Two-electron density-matrix bounds for SiCP with Si–C–P at 120°, (3e, 4o)

The model geometry is linear, with these bond lengths in Å: Si–C 1.77; C–P 1.59. From there the angle Si–C–P is set to 120°. H is the Coulomb Hamiltonian of 3 electrons in the 4 natural orbitals of a ²A″ CASSCF/cc-pVDZ solution, with 16 inner orbitals (14 a′, 2 a″) kept full. This finite model is defined by its integrals in double precision, and its lower bounds say nothing about the continuum.

Orbitals (Cs labels; main atomic weights; outer means beyond the valence shells):
1 (a″): π(Si–C, C–P); C 2p 45%, P 3p 42%
2 (a″): nonbonding π; Si 3p 67%, P 3p 30%
3 (a″): π*(Si–C, C–P); C 2p 51%, P 3p 27%
4 (a′): outer P d

The determinant Φ with occupations |2100⟩ and unpaired spins up lies at −667.4141 hartree. E is H's lowest doublet eigenvalue, in millihartree (mEh) from there, and −E will be called the correlation energy. How closely does each positivity condition bound E, and what does it forbid?

Energy bounds are rounded outwards (lower ones down, upper ones up). The gaps and percentages that follow come from the printed numbers, and are rounded up where marked ≤.

⟨H⟩ is linear in the one- and two-electron density matrices (the moments), so its minimum under conditions that every state obeys is a lower bound, here certified in interval arithmetic. The minimizing moments are called the optimum. With annihilators a, occupations n = a†a and their total N, ⟨B†B⟩ ≥ 0 for any linear combination B of monomials aa (D), a†a† (Q) or a†a (G). With S_z = S = 1/2, the sum rules are ⟨X(N↑ − 2)⟩ = ⟨X(N↓ − 1)⟩ = ⟨XS₊⟩ = 0 for X = 1 or a†a. They fix 1 ↑↑, 2 ↑↓ and 0 ↓↓ electron pairs, and 1, 6 and 3 hole pairs. The 114 distinct moments fill blocks of these sizes.
operators | A′ | A″
D, Q, ΔS_z = 0 | 10 | 6
D, Q, ΔS_z = ±1 | 3 | 3
G, ΔS_z = 0 | 20 | 12
G, ΔS_z = ±1 | 10 | 6

H couples Φ by V = 58 mEh to a function with occupations |1110⟩ that lies Δ = 310 above it, so those two alone reach about Δ/2 − √(V² + Δ²/4) = −10. Full CI (11 ²A″ functions) gives a state Ψ with the leading weights |2100⟩ 0.9390, |1110⟩ 0.0326, |0120⟩ 0.0240, |0210⟩ 0.0023, |0102⟩ 0.0013, |1002⟩ 0.0005 and occupations 1.911, 1.002, 0.083, 0.004. Ψ proves E ≤ −29.0541 and is numerically exact, so a lower bound's gap to that is its own slack. Among cheaper upper bounds, CISD (10 functions) gives −29.0428, with excitations counted by orbital occupations.

In the ladder, Pauli caps each spin orbital at one electron. An eigenvalue is the least value of a condition's mean square over B with coefficients of norm 1, and the last column has those below −10⁻⁵ of the next two conditions, at each optimum.
conditions | E ≥ | gap | gap over −E | seconds | eigenvalues
D | −70.1 | 41.0459 | 141% | 0.02 | Q −0.42, G −0.58
D+Pauli | −70.1 | 41.0459 | 141% | 0.03 | Q −0.42, G −0.58
DQ | −29.511 | 0.4569 | 1.6% | 0.04 | G −0.0031
DG | −29.0542 | 0.0001 | ≤ 0.00035% | 0.04 | –
DQG | −29.0542 | 0.0001 | ≤ 0.00035% | 0.05 | –

The D+Pauli optimum violates Q, for example on orbitals 1 [π(Si–C, C–P)] and 2 [nonbonding π]. Take B₁ = a†₁↑a†₁↓ and B₂ = a†₂↑a†₂↓.
rounded mean of | Ψ | D+Pauli
B₁†B₁ = (1−n₁↑)(1−n₁↓) = 1 − n₁↑ − n₁↓ + n₁↑n₁↓ | 0.028 | 0.168
B₂†B₂ = (1−n₂↑)(1−n₂↓) = 1 − n₂↑ − n₂↓ + n₂↑n₂↓ | 0.001 | 0.159
B₁†B₂ = a₁↓a₁↑a†₂↑a†₂↓ = a†₂↑a†₂↓a₁↓a₁↑ | 0.000 | −0.474
In the last column the cross term's size exceeds the Cauchy–Schwarz limit √(0.168×0.159) = 0.163. For B = B₁ + B₂, ⟨B†B⟩ = 0.168 + 0.159 − 2×0.474 = −0.621, against 0.029 in Ψ. In all, Q closes 99% of the D+Pauli gap. Imposing this 2×2 block alone gives E ≥ −49.7, or 50% of the gain from Q. All of Q on these 2 orbitals gives E ≥ −48.01, or 54% of that gain.

The DQ optimum violates G, for example on orbitals 1 [π(Si–C, C–P)] and 3 [π*(Si–C, C–P)]. Take B₁ = a†₃↑a₁↓ and B₂ = a†₁↑a₁↓.
rounded mean of | Ψ | DQ
B₁†B₁ = n₁↓(1−n₃↑) = n₁↓ − n₁↓n₃↑ | 0.9390 | 0.9386
B₂†B₂ = (1−n₁↑)n₁↓ = n₁↓ − n₁↑n₁↓ | 0.0055 | 0.0038
B₁†B₂ = −n₁↓a†₁↑a₃↑ | 0.0717 | 0.0732
In the last column the cross term's size exceeds the Cauchy–Schwarz limit √(0.9386×0.0038) = 0.0597. For B = B₁ − 10B₂, ⟨B†B⟩ = 0.9386 + 100×0.0038 − 20×0.0732 = −0.1454, against 0.0550 in Ψ. In all, G closes 99.98% of the DQ gap. Imposing this 2×2 block alone gives E ≥ −29.294, or 48% of the gain from G. All of G on these 2 orbitals gives E ≥ −29.292, or 48% of that gain.

The optima's moments, here and above, are uncertified. In this selection, n with no arrow counts both spins, and S is an orbital's spin.
rounded mean of | Ψ | DQG | DQ
n₁ | 1.911 | 1.911 | 1.913
n₂ | 1.002 | 1.002 | 0.999
n₃ | 0.083 | 0.083 | 0.084
n₄ | 0.004 | 0.004 | 0.005
a†₃↑a†₃↓a₁↓a₁↑ | −0.150 | −0.150 | −0.150
a†₄↑a†₄↓a₁↓a₁↑ | −0.035 | −0.035 | −0.042
a†₄↑a†₄↓a₃↓a₃↑ | 0.006 | 0.006 | 0.007
S₁·S₂ | −0.016 | −0.016 | −0.015
S₂·S₃ | −0.016 | −0.016 | −0.018

So −29.0542 ≤ E ≤ −29.0541.